Two-electron density-matrix bounds for quartet ZnP at 4.2 Å, (5e, 7o)

The bond is stretched from 2.46 to 4.2 Å. H is the Coulomb Hamiltonian of 5 electrons in the 7 natural orbitals of a ⁴A₂ CASSCF/def2-SVP solution, with 20 inner orbitals (11 a₁, 1 a₂, 4 b₁, 4 b₂) kept full. This finite model is defined by its integrals in double precision, and its lower bounds say nothing about the continuum.

Orbitals (C2v labels):
1 (a₁): Zn 4sσ
2 (b₁), 3 (b₂): P 3pπ
4 (a₁): P 3pσ
5 (b₁), 6 (b₂): Zn 4pπ
7 (a₁): Zn 4pσ

The determinant Φ with occupations |2111000⟩ and unpaired spins up lies at −2118.1577 hartree. E is H's lowest quartet eigenvalue, in millihartree (mEh) from there, and −E will be called the correlation energy. How closely does each positivity condition bound E, and what does it forbid?

Energy bounds are rounded outwards (lower ones down, upper ones up). The gaps and percentages that follow come from the printed numbers, and are rounded up where marked ≤.

⟨H⟩ is linear in the one- and two-electron density matrices (the moments), so its minimum under conditions that every state obeys is a lower bound, here certified in interval arithmetic. The minimizing moments are called the optimum. With annihilators a, occupations n = a†a and their total N, ⟨B†B⟩ ≥ 0 for any linear combination B of monomials aa (D), a†a† (Q) or a†a (G). With S_z = S = 3/2, the sum rules are ⟨X(N↑ − 4)⟩ = ⟨X(N↓ − 1)⟩ = ⟨XS₊⟩ = 0 for X = 1 or a†a. They fix 6 ↑↑, 4 ↑↓ and 0 ↓↓ electron pairs, and 3, 18 and 15 hole pairs. The 503 distinct moments fill blocks of these sizes.
operators | A₁ | A₂ | B₁ | B₂
D, Q, ΔS_z = 0 | 17 | 8 | 12 | 12
D, Q, ΔS_z = ±1 | 5 | 4 | 6 | 6
G, ΔS_z = 0 | 34 | 16 | 24 | 24
G, ΔS_z = ±1 | 17 | 8 | 12 | 12

H couples Φ by V = 74 mEh to a function with occupations |0111200⟩ that lies Δ = 491 above it, so those two alone reach about Δ/2 − √(V² + Δ²/4) = −11. Full CI (64 ⁴A₂ functions) gives a state Ψ with the leading weights |2111000⟩ 0.950, |0111200⟩ 0.016, |0111020⟩ 0.016, |0111002⟩ 0.016, |0112001⟩ 0.00032 and occupations 1.901, 1.000, 1.000, 1.000, 0.033, 0.033, 0.033. Ψ proves E ≤ −29.3589 and is numerically exact, so a lower bound's gap to that is its own slack. Among cheaper upper bounds, CISD (33 functions) gives −29.3585 and CISDT (57 functions) gives −29.3589, with excitations counted by orbital occupations.

In the ladder, Pauli caps each spin orbital at one electron. An eigenvalue is the least value of a condition's mean square over B with coefficients of norm 1, and the last column has those below −10⁻⁵ of the next two conditions, at each optimum.
conditions | E ≥ | gap | gap over −E | seconds | eigenvalues
D | −706 | 676.6411 | 2305% | 0.06 | Q −1.5, G −3.3
D+Pauli | −491 | 461.6411 | 1572% | 0.07 | Q −0.54, G −1.8
DQ | −73.9 | 44.5411 | 152% | 0.09 | G −0.46
DG | −29.3591 | 0.0002 | ≤ 0.00069% | 0.2 | –
DQG | −29.3591 | 0.0002 | ≤ 0.00069% | 0.2 | –

D alone lets orbital 1 [Zn 4sσ] hold 2.48 electrons, and Pauli closes 32% of the D gap.

The D+Pauli optimum violates Q, for example on orbitals 2, 3 [P 3pπ]. For B = a†₂↑a†₃↑, B†B = (1−n₂↑)(1−n₃↑) = 1 − n₂↑ − n₃↑ + n₂↑n₃↑ has the rounded mean 0.000 in Ψ, but −0.540 in that optimum. In all, Q closes 90% of the D+Pauli gap. Imposing this inequality alone gives E ≥ −488, or 0.7% of the gain from Q. All of Q on these 2 orbitals gives E ≥ −488, or 0.7% of that gain.

The DQ optimum violates G, for example on orbitals 2 [P 3pπ] and 5 [Zn 4pπ]. For B = a†₂↑a₅↓, B†B = (1−n₂↑)n₅↓ = n₅↓ − n₂↑n₅↓ has the rounded mean 0.000 in Ψ, but −0.315 in that optimum. In all, G closes 99.9996% of the DQ gap. Imposing this inequality alone gives E ≥ −73.7, or 0.4% of the gain from G. All of G on these 2 orbitals gives E ≥ −73.6, or 0.7% of that gain.

The optima's moments, here and above, are uncertified. In this selection, n with no arrow counts both spins, and S is an orbital's spin.
rounded mean of | Ψ | DQG | DQ
n₁ | 1.901 | 1.901 | 1.006
n₂, n₃ | 1.000 | 1.000 | 1.000
n₄ | 1.000 | 1.000 | 0.985
n₅, n₆ | 0.033 | 0.033 | 0.453
n₇ | 0.033 | 0.033 | 0.103
a†₅↑a†₅↓a₁↓a₁↑ | −0.125 | −0.125 | −0.001
a†₇↑a†₇↓a₁↓a₁↑ | −0.124 | −0.124 | −0.002
a†₆↑a†₆↓a₅↓a₅↑ | 0.017 | 0.017 | 0.000
S₂·S₃ | 0.250 | 0.250 | 0.184
S₂·S₄ | 0.250 | 0.250 | 0.203

So −29.3591 ≤ E ≤ −29.3589.